Ising triangular tube, with J₁, J₂, J₃, J₄, J₅ and h

Each cell of an infinite triangular tube has spins a, b and c, each ±1. A prime marks a spin of the previous cell. The energy is the sum over cells of w = J₁(ab + bc + ac) + J₂(aa′ + bb′ + cc′) + J₃(ab′ + bc′ + ca′) + J₄(ba′ + cb′ + ac′) + J₅abc − h(a + b + c). Bound the least energy per cell, E₀, over all sequences, for (J₁, J₂, J₃, J₄, J₅, h) = (6, −6, −5, 5, −1, 3), (2, 2, −1, 2, −2, 2) and (6, 1, 5, 1, −1, 4).

A sequence is a walk v → v′ on 8 states, the last cell, and w(x) is the cost of appending x. For any function u, u(v′) − u(v) telescopes, so E₀ ≥ min [w + u(v′) − u(v)] over all steps. Any cycle's mean cost is an upper bound, and the best u reaches the minimum mean cycle.

For (6, −6, −5, 5, −1, 3), no step is cheaper than appending +−+ to +−−, so E₀ ≥ −6 − 6 − 5 − 15 + 1 − 3 = −34. Let fₖ(v) = min [w + fₖ₋₁(v′)], with f₀ = 0, be the least cost of k steps from v.

v | w(+++) | w(++−) | w(+−+) | w(+−−) | w(−++) | w(−+−) | w(−−+) | w(−−−) | f₁ | f₂ | f₃ | f₄
+++ | −10 | −14 | −14 | 2 | −14 | 2 | 2 | 46 | −14 | −44 | −78 | −108
++− | 2 | −26 | −22 | −30 | 18 | 10 | 14 | 34 | −30 | −64 | −94 | −128
+−+ | 2 | 18 | −26 | 10 | −22 | 14 | −30 | 34 | −30 | −64 | −94 | −128
+−− | 14 | 6 | −34 | −22 | 10 | 22 | −18 | 22 | −34 | −64 | −98 | −128
−++ | 2 | −22 | 18 | 14 | −26 | −30 | 10 | 34 | −30 | −64 | −94 | −128
−+− | 14 | −34 | 10 | −18 | 6 | −22 | 22 | 22 | −34 | −64 | −98 | −128
−−+ | 14 | 10 | 6 | 22 | −34 | −18 | −22 | 22 | −34 | −64 | −98 | −128
−−− | 26 | −2 | −2 | −10 | −2 | −10 | −10 | 10 | −10 | −44 | −74 | −108

Cutting the walk into free pieces of k steps gives E₀ ≥ min fₖ/k = −34, −32, −98/3, −32. Karp's algorithm finds the cycle (++− +−− +−+ −−+ −++ −+−), which gives E₀ ≤ −32, leaving gaps of 2.9%, 0, 0.98%, 0. Gaps are relative to the full range of the energy per cell, from the minimum to the maximum mean cycle, 68. Take u = min [fₖ + 32k] over k = 0 to 4. Then no excess Δ = w + u(v′) − u(v) + 32 is negative:

v | u | Δ(+++) | Δ(++−) | Δ(+−+) | Δ(+−−) | Δ(−++) | Δ(−+−) | Δ(−−+) | Δ(−−−)
+++ | 0 | 22 | 18 | 18 | 32 | 18 | 32 | 32 | 78
++− | 0 | 34 | 6 | 10 | 0 | 50 | 40 | 44 | 66
+−+ | 0 | 34 | 50 | 6 | 40 | 10 | 44 | 0 | 66
+−− | −2 | 48 | 40 | 0 | 10 | 44 | 54 | 14 | 56
−++ | 0 | 34 | 10 | 50 | 44 | 6 | 0 | 40 | 66
−+− | −2 | 48 | 0 | 44 | 14 | 40 | 10 | 54 | 56
−−+ | −2 | 48 | 44 | 40 | 54 | 0 | 14 | 10 | 56
−−− | 0 | 58 | 30 | 30 | 20 | 30 | 20 | 20 | 42

Δ vanishes along −+− → ++− → +−− → +−+ → −−+ → −++ → −+−, which repeats (++− +−− +−+ −−+ −++ −+−), so E₀ = J₂ + J₃ − J₁ − 3J₄ = −32. No other cycle ties. A cheapest fault, …(++− +−− +−+ −−+ −++ −+−) ++− ++− +−− +−+ −−+ −++ −+− (++− +−− +−+ −−+ −++ −+−)…, pays 6 on ++− → ++−. Now vary J₂ alone. As E₀ is concave, certificates at the crossings and limits (not shown) prove the whole table.

a ground state | E₀ | range
(++−) | 3J₂ − 8 | J₂ ≤ −9
(++− +−− +−+ −−+ −++ −+−) | J₂ − 26 | −9 ≤ J₂ ≤ −1
(++− +−+ −++) | −28 − J₂ | −1 ≤ J₂ ≤ 11
(++− −−+) | −6 − 3J₂ | J₂ ≥ 11

For (2, 2, −1, 2, −2, 2), no step is cheaper than appending +++ to −−−, so E₀ ≥ 6 − 6 + 3 − 6 − 2 − 6 = −11.

v | w(+++) | w(++−) | w(+−+) | w(+−−) | w(−++) | w(−+−) | w(−−+) | w(−−−) | f₁ | f₂ | f₃ | f₄
+++ | 7 | 1 | 1 | −5 | 1 | −5 | −5 | 5 | −5 | −14 | −23 | −32
++− | 1 | 3 | −9 | −7 | 3 | 5 | −7 | 11 | −9 | −18 | −27 | −36
+−+ | 1 | 3 | 3 | 5 | −9 | −7 | −7 | 11 | −9 | −18 | −27 | −36
+−− | −5 | 5 | −7 | 3 | −7 | 3 | −9 | 17 | −9 | −18 | −27 | −36
−++ | 1 | −9 | 3 | −7 | 3 | −7 | 5 | 11 | −9 | −18 | −27 | −36
−+− | −5 | −7 | −7 | −9 | 5 | 3 | 3 | 17 | −9 | −18 | −27 | −36
−−+ | −5 | −7 | 5 | 3 | −7 | −9 | 3 | 17 | −9 | −18 | −27 | −36
−−− | −11 | −5 | −5 | 1 | −5 | 1 | 1 | 23 | −11 | −16 | −25 | −34

So E₀ ≥ min fₖ/k = −11, −9, −9, −9. Karp's algorithm finds the cycle (++− +−+ −++), which gives E₀ ≤ −9, leaving gaps of 6.3%, 0, 0, 0. Gaps are relative to the full range, 32. Take u = min [fₖ + 9k] over k = 0 to 4. Then no excess Δ = w + u(v′) − u(v) + 9 is negative:

v | u | Δ(+++) | Δ(++−) | Δ(+−+) | Δ(+−−) | Δ(−++) | Δ(−+−) | Δ(−−+) | Δ(−−−)
+++ | 0 | 16 | 10 | 10 | 4 | 10 | 4 | 4 | 12
++− | 0 | 10 | 12 | 0 | 2 | 12 | 14 | 2 | 18
+−+ | 0 | 10 | 12 | 12 | 14 | 0 | 2 | 2 | 18
+−− | 0 | 4 | 14 | 2 | 12 | 2 | 12 | 0 | 24
−++ | 0 | 10 | 0 | 12 | 2 | 12 | 2 | 14 | 18
−+− | 0 | 4 | 2 | 2 | 0 | 14 | 12 | 12 | 24
−−+ | 0 | 4 | 2 | 14 | 12 | 2 | 0 | 12 | 24
−−− | −2 | 0 | 6 | 6 | 12 | 6 | 12 | 12 | 32

Δ vanishes along −++ → ++− → +−+ → −++, which repeats (++− +−+ −++), so E₀ = 3J₃ − J₁ − J₂ − J₄ − J₅ − h = −9. The only other such cycle, (+−− −−+ −+−), shares no state with it, so there is no residual entropy. Now vary J₄ alone.

a ground state | E₀ | range
(++− −++ +−+) | 3J₄ − 3 | J₄ ≤ −3
(++− −−+) | J₄ − 9 | −3 ≤ J₄ ≤ 1
(++− +−+ −++) | −7 − J₄ | 1 ≤ J₄ ≤ 3
(++− +−− +−+ −−+ −++ −+−) | −1 − 3J₄ | J₄ ≥ 3

For (6, 1, 5, 1, −1, 4), no step is cheaper than appending ++− to +−−, so E₀ ≥ −6 + 1 − 15 + 1 + 1 − 4 = −22.

v | w(+++) | w(++−) | w(+−+) | w(+−−) | w(−++) | w(−+−) | w(−−+) | w(−−−) | f₁ | f₂ | f₃ | f₄
+++ | 26 | −2 | −2 | −10 | −2 | −10 | −10 | 10 | −10 | −32 | −48 | −70
++− | 12 | −12 | 4 | 0 | −12 | −16 | 0 | 24 | −16 | −38 | −54 | −76
+−+ | 12 | −12 | −12 | −16 | 4 | 0 | 0 | 24 | −16 | −38 | −54 | −76
+−− | −2 | −22 | −6 | −6 | −6 | −6 | 10 | 38 | −22 | −38 | −60 | −76
−++ | 12 | 4 | −12 | 0 | −12 | 0 | −16 | 24 | −16 | −38 | −54 | −76
−+− | −2 | −6 | −6 | 10 | −22 | −6 | −6 | 38 | −22 | −38 | −60 | −76
−−+ | −2 | −6 | −22 | −6 | −6 | 10 | −6 | 38 | −22 | −38 | −60 | −76
−−− | −16 | −16 | −16 | 4 | −16 | 4 | 4 | 52 | −16 | −32 | −54 | −70

So E₀ ≥ min fₖ/k = −22, −19, −20, −19. Karp's algorithm finds the cycle (++− −+− −++ −−+ +−+ +−−), which gives E₀ ≤ −19, leaving gaps of 4.2%, 0, 1.4%, 0. Gaps are relative to the full range, 71. Take u = min [fₖ + 19k] over k = 0 to 4. Then no excess Δ = w + u(v′) − u(v) + 19 is negative:

v | u | Δ(+++) | Δ(++−) | Δ(+−+) | Δ(+−−) | Δ(−++) | Δ(−+−) | Δ(−−+) | Δ(−−−)
+++ | 0 | 45 | 17 | 17 | 6 | 17 | 6 | 6 | 29
++− | 0 | 31 | 7 | 23 | 16 | 7 | 0 | 16 | 43
+−+ | 0 | 31 | 7 | 7 | 0 | 23 | 16 | 16 | 43
+−− | −3 | 20 | 0 | 16 | 13 | 16 | 13 | 29 | 60
−++ | 0 | 31 | 23 | 7 | 16 | 7 | 16 | 0 | 43
−+− | −3 | 20 | 16 | 16 | 29 | 0 | 13 | 13 | 60
−−+ | −3 | 20 | 16 | 0 | 13 | 16 | 29 | 13 | 60
−−− | 0 | 3 | 3 | 3 | 20 | 3 | 20 | 20 | 71

Δ vanishes along +−− → ++− → −+− → −++ → −−+ → +−+ → +−−, which repeats (++− −+− −++ −−+ +−+ +−−), so E₀ = J₂ + J₄ − J₁ − 3J₃ = −19. No other cycle ties. A cheapest fault, …(++− −+− −++ −−+ +−+ +−−) ++− −++ −−+ +−+ +−− (++− −+− −++ −−+ +−+ +−−)…, pays 7 on ++− → −++. Now vary h ≥ 0 alone.

a ground state | E₀ | range
(++− −+− −++ −−+ +−+ +−−) | −19 | 0 ≤ h ≤ 11
(++−) | −8 − h | 11 ≤ h ≤ 21
(+++ ++−) | 13 − 2h | 21 ≤ h ≤ 25
(+++) | 38 − 3h | h ≥ 25